Temple and Schur bounds for Ni₄ as a butterfly

All 4 sites are Ni²⁺ (s = 1). H = Σ J Sᵢ·Sⱼ over 5 bonds (model values, cm⁻¹):
J = 11 on 2–4
J = 10 on 1–2, 1–3, 1–4
J = 8 on 2–3
Bound E(S), the lowest energy of total spin S, and find the ground state's spin.

Bounds are rounded outwards (lower ones down, upper ones up), and the terms of Schur's sum are rounded up. Errors and differences come from the printed numbers.

With S(…) summing spins, H is H₀ = 10 S₁·S(3,4) + 10 S(1,3,4)·S₂ plus V = −2 S₂·S₃ + S₂·S₄. If S(3,4) and S(1,3,4) have spins a and b, H₀ has Kambe's levels ε = −5 a(a+1) + 5 S(S+1) − 20. Piece by piece,
  −2 S₂·S₃ ≥ −2×1×1 = −2
  S₂·S₄ ≥ −1×(1 + 1) = −2
So V ≥ −2 − 2 = −4.

By Weyl, a sector's nth level is at least its nth ε − 4; ρ is this bound for n = 2. Its first Kambe state has ⟨H⟩ = η ≥ E, where each bond of V adds J × projection factors × the dot product of the groups it joins. V's squared elements w to other states follow from 6j symbols, and only nonzero ones are listed. Temple gives E ≥ η − Σw/(ρ − η) if η < ρ. The Schur complement gives E ≥ L if L < ρ and Σ w/(ε − 4 − L) ≤ η − L.

S = 0, 3 multiplets: (a, b) = (2, 1) at ε = −50, (1, 1) at −30, (0, 1) at −20.
  η = −50 − 2×(3/4)×(−2) + 1×(3/4)×(−2) = −48.5, and ρ = −34.
  To (1, 1) at −30: w = (−2 − 1)²×5/12 = 3.75
  Temple: E ≥ −48.5 − 3.75/14.5 ≥ −48.759.
  Schur: L = −48.755 works, as 3.75/14.755 ≤ 0.2542 ≤ 0.255.

S = 1, 6 multiplets: (a, b) = (2, 1) at ε = −40, (2, 2) at −40, (1, 0) at −20, (1, 1) at −20, …
  η = −40 − 2×(3/4)×(−1) + 1×(3/4)×(−1) = −39.25. The lowest ε is degenerate, so Weyl's E ≥ −44 stands.

Diagonalization certifies −48.69967 ≤ E(0) ≤ −48.69966. Errors from that upper end, relative to η − E ≈ −48.5 + 48.69966 = 0.19966, with Schur and Ritz keeping the lowest Kambe states exactly:
  Weyl: ≥ −54 (2655%)
  Temple: ≥ −48.759 (30%)
  1 state: ≥ −48.755 (28%), ≤ −48.5 (100%)
  2 states: ≥ −48.70038 (0.36%), ≤ −48.6953 (2.2%)

For other spins Weyl gives E(2) ≥ −24 from (2, 1), E(3) ≥ 6 from (2, 2), E(4) ≥ 46 from (2, 3). So S = 0 is lowest, by between −44 + 48.69966 = 4.69966 and −39.25 + 48.69967 = 9.44967 cm⁻¹.